Exact dimer ground states of a spin-½ chain with two dimers and a lone spin per cell

Each cell n ∈ ℤ has spins aₙ, bₙ, cₙ, dₙ and fₙ of length ½ (ħ = 1), in that order. With Tₙ = aₙ + bₙ and Uₙ = cₙ + dₙ,

H = D + λV, D = Σₙ [0.5 Tₙ² + 0.5 Uₙ²], V = Σₙ [dₙ·Tₙ₊₁ + fₙ·Tₙ₊₁ + cₙ·Tₙ].

Singlets on these dimers have energy 0. Bracket the range −λ₋ ≤ λ ≤ λ₊ in which no state is lower.

Bounds are rounded outwards (lower ones down, upper ones up), but values after ≈ are rounded to the nearest. Percentages come from the printed bounds.

If C is a spin, or a sum of spins, outside a dimer of total spin T, and has length at most ℓ, then −r T²/2 ≤ C·T ≤ ℓ T²/2, with r = 1 for ℓ = ½ and ℓ + 1 otherwise, the triplet being the worst case. H ≥ 0 as long as each dimer's term in D pays for its terms in λV.

For λ > 0, the terms of V, grouped by dimer, obey (dₙ₋₁ + fₙ₋₁ + cₙ)·Tₙ ≥ −(5/2) Tₙ²/2, so λ₊ ≥ 2/5. H is also the sum of the translates of

0.5 T₂² + 0.25 U₁² + 0.25 U₂² + λ[d₁·T₂ + f₁·T₂ + c₂·T₂],

which on c₁…d₂ first turns negative at |λ| = 0.54397 for total spin ½, 0.7302 for 3/2 and 1.9259 for 5/2 (and no sooner for any other), so λ₊ ≥ 0.543.

Any state with ⟨λV⟩ < 0 wins once |λ| > ⟨D⟩/|⟨V⟩|. Trial states that gained little or nothing are left out. As a product state that repeats every two cells, couple b₁ + d₁ (spin 1) with c₁ to total spin ½, pointing up, so that, for example, ⟨b₁·c₁⟩ = −1/2, ⟨bᶻ₁⟩ = 1/3 and ⟨cᶻ₁⟩ = −1/6; likewise b₂ + d₂ with c₂, pointing down; couple f₁ with a₂ to a singlet, so that ⟨f₁·a₂⟩ = −3/4; likewise f₂ with a₃. Per cell this has ⟨D⟩ = 1 and ⟨V⟩ = −49/36, so λ₊ ≤ 36/49 ≈ 0.7347. The best state of a finite run, with singlets and unpolarized lone spins elsewhere, gives λ₊ ≤ 0.6332 on c₁…d₂ (total spin ½), 0.6142 on c₁…b₃ (0) and 0.5824 on c₁…d₃ (0). Matrix-product states of bond dimension χ give λ₊ ≤ 1.2848/2.2356 ≤ 0.5748 (χ = 8) and 1.2807/2.2322 ≤ 0.5738 (χ = 16). Sharing each term among its copies in a cluster, equally or optimally, gives these lower bounds on λ₊:

best cluster tried of each length | equal shares | optimized | short of 0.5738 by | time
c₁…c₂ | 0.459 | 0.459 | 20% | 0.03 s
c₁…d₂ | 0.5439 | 0.5439 | 5.2% | 0.03 s
a₁…c₂ | 0.305 | 0.548 | 4.5% | 0.04 s
a₁…d₂ | 0.354 | 0.550 | 4.1% | 0.07 s
c₁…b₃ | 0.479 | 0.550 | 4.1% | 0.2 s
c₁…c₃ | 0.459 | 0.558 | 2.8% | 0.7 s
a₁…b₃ | 0.445 | 0.561 | 2.2% | 2 s

So 0.561 ≤ λ₊ ≤ 0.5738. The lower bound comes from the row a₁…b₃, and the upper from the state with χ = 16, by separate certificates that are not printed.

For λ < 0, the terms of −V, grouped by dimer, obey −(dₙ₋₁ + fₙ₋₁ + cₙ)·Tₙ ≥ −(3/2) Tₙ²/2, so λ₋ ≥ 2/3. H is also the sum of the translates of

0.5 T₂² + 0.25 U₁² + 0.25 U₂² + λ[d₁·T₂ + f₁·T₂ + c₂·T₂],

which on c₁…d₂ first turns negative at |λ| = 2.9007 for total spin ½, 0.8588 for 3/2, 1.0801 for 5/2 and 1.3333 for 7/2, so λ₋ ≥ 0.858.

As a product state that repeats every two cells, point a₁, b₁, c₁, d₂, f₂ up and d₁, f₁, a₂, b₂, c₂ down. Per cell this has ⟨D⟩ = 3/2 and ⟨V⟩ = 3/2, so λ₋ ≤ 1. Finite runs give λ₋ ≤ 0.9780 on c₁…d₂ (total spin 3/2) and 0.9177 on c₁…d₃ (0). Matrix-product states give λ₋ ≤ 1.2581/1.4119 ≤ 0.8911 (χ = 4), 1.2220/1.3820 ≤ 0.8843 (χ = 8) and 1.2196/1.3814 ≤ 0.8829 (χ = 16). Clusters give these lower bounds on λ₋:

best cluster tried of each length | equal shares | optimized | short of 0.8829 by | time
c₁…c₂ | 0.811 | 0.811 | 8.1% | 0.02 s
c₁…d₂ | 0.858 | 0.858 | 2.8% | 0.03 s
b₁…d₂ | 0.858 | 0.858 | 2.8% | 0.05 s
a₁…d₂ | 0.570 | 0.859 | 2.7% | 0.07 s
c₁…b₃ | 0.736 | 0.859 | 2.7% | 0.1 s
c₁…c₃ | 0.811 | 0.862 | 2.4% | 0.7 s
a₁…b₃ | 0.710 | 0.871 | 1.3% | 3 s

So 0.871 ≤ λ₋ ≤ 0.8829. The lower bound comes from the row a₁…b₃, and the upper from the state with χ = 16, by separate certificates that are not printed.